A sum of squares for a compass model in a field on a star with three arms

Each site has a spin ½ with Pauli matrices X, Y, Z, and a string is a product of these. Enclose the lowest eigenvalue E₀ of
  (a) H = Y₁Y₂ + Z₁Z₃ + X₁X₄ − Z₁ − Z₂ − Z₃ − Z₄
  (b) H = −Y₁Y₂ − Z₁Z₃ − X₁X₄ − 2X₁ − 2X₂ − 2X₃ − 2X₄
  (c) H = −2Y₁Y₂ − X₁X₃ − 2Z₁Z₄ − 2Z₁ − 2Z₂ − Z₃ − 2Z₄

Bounds are rounded outwards (lower ones down, upper ones up). Unless stated otherwise, percentages come from the rounded numbers as printed.

(a) Giving each term its own lowest eigenvalue, E₀ ≥ −7. The aim is to write the energy as a constant plus squares A†A, whose means cannot be negative. In A†A, two strings with real coefficients leave a cross term only if they commute, and a relative factor i reverses that. Take
  A₁ = 3 + 5Y₁Y₂ − 4iY₁X₂ − iX₁Y₄
    A₁†A₁ = 51 + 30Y₁Y₂ − 40Z₂ − 10Z₁Y₂Y₄
  A₂ = 1 + Z₁Z₃ − Z₁ − Z₃
    A₂² = 4 + 4Z₁Z₃ − 4Z₁ − 4Z₃
  A₃ = 3X₁ + 4X₄ + 3iY₄ + iZ₁Y₂
    A₃†A₃ = 35 + 24X₁X₄ + 6Y₁Y₂ − 24Z₄ + 6Z₁Y₂Y₄
Let W = 3A₁†A₁ + 30A₂² + 5A₃†A₃, and compare it with the energy term by term:
operator | coefficient in W | in 120H
Y₁Y₂ | 3·30 + 5·6 = 120 | 120
Z₁Z₃ | 30·4 = 120 | 120
X₁X₄ | 5·24 = 120 | 120
Z₁ | 30·(−4) = −120 | −120
Z₂ | 3·(−40) = −120 | −120
Z₃ | 30·(−4) = −120 | −120
Z₄ | 5·(−24) = −120 | −120
Z₁Y₂Y₄ | 3·(−10) + 5·6 = 0 | 0
1 | 3·51 + 30·4 + 5·35 = 448 | 0
So 120H = W − 448. As ⟨W⟩ ≥ 0, E₀ ≥ −56/15 ≥ −3.7334.

For an upper bound, take these blocks side by side (unnormalized, with Z = 1 on ↑):
  3|↑↑↑⟩ − |↓↑↓⟩ + |↓↓↑⟩ on sites 1, 2 and 4, with ⟨Z₁⟩ = 7/11, ⟨Z₂⟩ = ⟨Z₄⟩ = 9/11, ⟨X₁X₄⟩ = ⟨Y₁Y₂⟩ = −6/11
  |↑⟩ on site 3, with ⟨Z₃⟩ = 1
A term's mean is the product of its parts' means in the blocks. This gives ⟨H⟩ = −6/11 + 7/11 − 6/11 − 7/11 − 9/11 − 1 − 9/11 = −41/11 ≤ −3.7272.

Hence −3.7334 ≤ E₀ ≤ −3.7272, a gap of 0.17% of the trial energy's depth below the spectrum's mean (at 0). Numerically (uncertified) E₀ ≈ −3.73205, so the upper bound has 78% of the slack. Of the unrounded lower bound's slack in the ground state, in shares rounded to add up, the squares in turn hold 38%, 0%, 62%.

(b) Term by term, E₀ ≥ −11. Take
  A₁ = 4 − Y₁Y₂ − 4X₁ − iY₁Z₃
    A₁†A₁ = 34 − 8Y₁Y₂ − 32X₁ − 8Z₁Z₃
  A₂ = 4 − Z₁Z₃ − 4X₃
    A₂² = 33 − 8Z₁Z₃ − 32X₃
  A₃ = 4 − 4X₂ + iY₁Z₂
    A₃†A₃ = 33 − 32X₂ − 8Y₁Y₂
Let W = A₁†A₁ + A₂² + A₃†A₃:
operator | in W | in 16H
Y₁Y₂ | −8 − 8 = −16 | −16
Z₁Z₃ | −8 − 8 = −16 | −16
X₁X₄ | 0 | −16
X₁ | −32 | −32
X₂ | −32 | −32
X₃ | −32 | −32
X₄ | 0 | −32
1 | 34 + 33 + 33 = 100 | 0
So 16H = W − 100 − 16X₁X₄ − 32X₄. As ⟨W⟩ ≥ 0 and no string's mean exceeds 1 in size, E₀ ≥ (−100 − 16 − 32)/16 = −37/4 = −9.25.

For an upper bound, take these blocks side by side:
  5|↑↑↑⟩ + 4|↑↑↓⟩ + 6|↑↓↑⟩ + 5|↑↓↓⟩ + 5|↓↑↑⟩ + 6|↓↑↓⟩ + 4|↓↓↑⟩ + 5|↓↓↓⟩ on sites 1, 2 and 3, with ⟨X₁⟩ = 49/51, ⟨X₂⟩ = ⟨X₃⟩ = 50/51, ⟨Y₁Y₂⟩ = ⟨Z₁Z₃⟩ = 10/51
  |↑⟩ + |↓⟩ on site 4, with ⟨X₄⟩ = 1
This gives ⟨H⟩ = −10/51 − 10/51 − 49/51 − 2·(49/51) − 2·(50/51) − 2·(50/51) − 2 = −469/51 ≤ −9.1960.

Hence −9.25 ≤ E₀ ≤ −9.1960, a gap of 0.59% of the trial energy's depth below the spectrum's mean (at 0). Numerically E₀ ≈ −9.1962, so the lower bound has over 99% of the slack. The squares hold 15%, 8%, 7%, and the leftover terms 70%.

(c) Term by term, E₀ ≥ −12. Take
  A₁ = 12 − 4Y₁Y₂ − 3X₁X₃ − 6Z₁Z₄ − 6Z₁
    A₁² = 241 − 96Y₁Y₂ − 72X₁X₃ − 144Z₁Z₄ − 144Z₁ + 72Z₄
  A₂ = 3 − 3Z₂ − iY₁X₂
    A₂†A₂ = 19 − 18Z₂ − 6Y₁Y₂
Let W = A₁² + 8A₂†A₂:
operator | in W | in 72H
Y₁Y₂ | −96 + 8·(−6) = −144 | −144
X₁X₃ | −72 | −72
Z₁Z₄ | −144 | −144
Z₁ | −144 | −144
Z₂ | 8·(−18) = −144 | −144
Z₃ | 0 | −72
Z₄ | 72 | −144
1 | 241 + 8·19 = 393 | 0
So 72H = W − 393 − 72Z₃ − 216Z₄. Thus E₀ ≥ (−393 − 72 − 216)/72 = −227/24 ≥ −9.4584.

For an upper bound, start from the state with Z₁ = Z₂ = Z₃ = Z₄ = 1. With c = cos θ and s = sin θ, U = exp(iθG/2) has U†PU = cP + i·sPG if P anticommutes with G. Apply U in turn for
  G = Y₁X₂, c₁ = 24/25, s₁ = 7/25
  G = Y₁X₃, c₂ = 40/41, s₂ = −9/41
Only products of the fixed strings have nonzero means in the starting state, so ⟨Y₁Y₂⟩ = s₁ = 7/25, ⟨X₁X₃⟩ = −c₁s₂ = 216/1025, ⟨Z₁Z₄⟩ = ⟨Z₁⟩ = c₁c₂ = 192/205, ⟨Z₂⟩ = c₁ = 24/25, ⟨Z₃⟩ = c₂ = 40/41, ⟨Z₄⟩ = 1. This gives ⟨H⟩ = −2·(7/25) − 216/1025 − 2·(192/205) − 2·(192/205) − 2·(24/25) − 40/41 − 2 = −9648/1025 ≤ −9.4126.

Hence −9.4584 ≤ E₀ ≤ −9.4126, a gap of 0.49% of the trial energy's depth below the spectrum's mean (at 0). Numerically E₀ ≈ −9.4183, so the lower bound has 88% of the slack. The squares hold 46%, 8%, and the leftover terms 46%.